Replacing the long-range repulsion in a 12-dot piece of the triangular lattice by a short-range lower bound

The dots, with one orbital each, lie on a triangular grid:

           1
 2   3   4   5   6   7
   8   9          10  11  12

The 17 nearest-neighbour bonds are 2–3–4–5–6–7, 8–9, 10–11–12, 1–4, 1–5, 2–8, 3–8, 3–9, 4–9, 6–10, 7–10 and 7–11. The Hamiltonian is H = −t Σ hᵢⱼ + U Σ nᵢ↑nᵢ↓ + Σ Vᵢⱼnᵢnⱼ, where hᵢⱼ = Σσ (c†ᵢσ cⱼσ + h.c.) hops along a bond. Here t = 1 and U = 6, so energies are in units of t. The last sum has each pair of dots once. At r spacings apart, Vᵢⱼ is 1.6/r rounded to 0.01.

E₀ is the lowest energy of this finite extended Hubbard model with four electrons. How much of the repulsion can a short-range model keep, while staying below it as an operator?

Bounds are rounded outwards (lower ones down, upper ones up), and the uniform repulsion W is rounded down. Errors come from the printed numbers.

Up to one-body terms the repulsion is ½Σᵢⱼ Vᵢⱼnᵢnⱼ, with Vᵢᵢ = U. Some of its rows are:
dot 1: 6.00, 0.60, 0.92, 1.60, 1.60, 0.92, 0.60, 0.60, 0.80, 0.60, 0.46, 0.37
dot 2: 0.60, 6.00, 1.60, 0.80, 0.53, 0.40, 0.32, 1.60, 0.92, 0.35, 0.29, 0.24
dot 3: 0.92, 1.60, 6.00, 1.60, 0.80, 0.53, 0.40, 1.60, 1.60, 0.44, 0.35, 0.29
dot 4: 1.60, 0.80, 1.60, 6.00, 1.60, 0.80, 0.53, 0.92, 1.60, 0.60, 0.44, 0.35
dot 5: 1.60, 0.53, 0.80, 1.60, 6.00, 1.60, 0.80, 0.60, 0.92, 0.92, 0.60, 0.44
dot 6: 0.92, 0.40, 0.53, 0.80, 1.60, 6.00, 1.60, 0.44, 0.60, 1.60, 0.92, 0.60

Put xᵢ = nᵢ − ρᵢ, with ρ = (0.16, 0.28, 0.43, 0.36, 0.18, 0.34, 0.43, 0.38, 0.33, 0.41, 0.47, 0.23) rounded from the density of H's numerical ground state and adjusted so that Σxᵢ = 0; all eigenvalues below are on such neutral vectors. If V − W is positive semidefinite on them, dropping ½x·(V − W)x can only lower the energy. This is Onsager's argument, and it leaves the repulsion W and a one-body potential. The simpler model's ground state, tried in the full H, also gives an upper bound. A uniform on-site W can be as large as V's least eigenvalue, 3.805, whose charge pattern is (0.01, −0.04, 0.25, −0.45, 0.44, −0.50, 0.27, −0.16, 0.14, 0.24, −0.33, 0.11). With W = 3.8, the dropped term's mean in H's numerical ground state is spread over V's eigenvectors as follows.

eigenvalue v | ⟨x²⟩ along it | ½(v − 3.8)⟨x²⟩
3.805 | 0.3269 | 0.001
3.930 | 0.3465 | 0.023
4.041 | 0.3264 | 0.039
4.174 | 0.2765 | 0.052
4.419 | 0.3433 | 0.106
4.462 | 0.2823 | 0.093
4.709 | 0.2709 | 0.123
5.156 | 0.2412 | 0.164
5.741 | 0.2060 | 0.200
6.998 | 0.1483 | 0.237
9.406 | 0.0375 | 0.105

A small semidefinite program then chooses, for each of three ranges, a W that is positive semidefinite on neutral vectors and makes that mean nearly least, and V − W ⪰ 0 is checked exactly after rounding. The longest-ranged W is not shown. The table has each entry where some W isn't 0.

dot or pair | V | W on-site | W up to one bond
1 | 6.00 | 4.43 | 4.75
2 | 6.00 | 4.08 | 5.36
3 | 6.00 | 4.02 | 4.77
4 | 6.00 | 3.70 | 4.82
5 | 6.00 | 3.68 | 4.83
6 | 6.00 | 3.53 | 4.51
7 | 6.00 | 4.37 | 4.78
8 | 6.00 | 4.07 | 5.14
9 | 6.00 | 3.81 | 4.61
10 | 6.00 | 4.32 | 4.75
11 | 6.00 | 3.36 | 5.15
12 | 6.00 | 4.82 | 5.14
1–4 | 1.60 | 0 | 0.61
1–5 | 1.60 | 0 | 0.74
2–3 | 1.60 | 0 | 0.74
2–8 | 1.60 | 0 | 0.89
3–4 | 1.60 | 0 | 0.49
3–8 | 1.60 | 0 | 0.65
3–9 | 1.60 | 0 | 0.38
4–5 | 1.60 | 0 | 0.65
4–9 | 1.60 | 0 | 0.42
5–6 | 1.60 | 0 | 0.54
6–7 | 1.60 | 0 | 0.51
6–10 | 1.60 | 0 | 0.39
7–10 | 1.60 | 0 | 0.42
7–11 | 1.60 | 0 | 0.61
8–9 | 1.60 | 0 | 0.54
10–11 | 1.60 | 0 | 0.62
11–12 | 1.60 | 0 | 0.88

Each interacting model's energy is certified by Cholesky factorization in every spin sector, in about 2.6 s. The best determinant found, which breaks spin symmetry with |n↑ − n↓| up to 0.30, gives −5.284, which is 0.658 above the last row's upper bound. Errors are measured from that bound, as shares of this correlation energy.

W | largest eigenvalue of V − W | dropped term's mean in H's state | Σ⟨nᵢ↑nᵢ↓⟩ in the simpler model | E₀ ≥ | E₀ ≤ | lower bound's error
none (Hartree) | 9.41 | 6.474 | 0.38 | −13.211 | −3.790 | 1105%
uniform on-site | 5.61 | 1.143 | 0.14 | −7.168 | −5.829 | 186%
on-site | 5.42 | 0.875 | 0.15 | −6.900 | −5.826 | 146%
up to one bond | 2.94 | 0.241 | 0.13 | −6.195 | −5.927 | 38%
up to two bonds | 0.93 | 0.090 | 0.13 | −6.034 | −5.940 | 14%
all of V | 0.00 | 0.000 | 0.13 | −5.943 | −5.942 | –

Cutting V off in the fluctuations x, while keeping the one-body potential, isn't safe. Taking U alone or U and the bonds' Vᵢⱼ as W leaves least eigenvalues of −2.20 and −2.27 in V − W, and gives energies of about −4.046 and −5.702, both above E₀.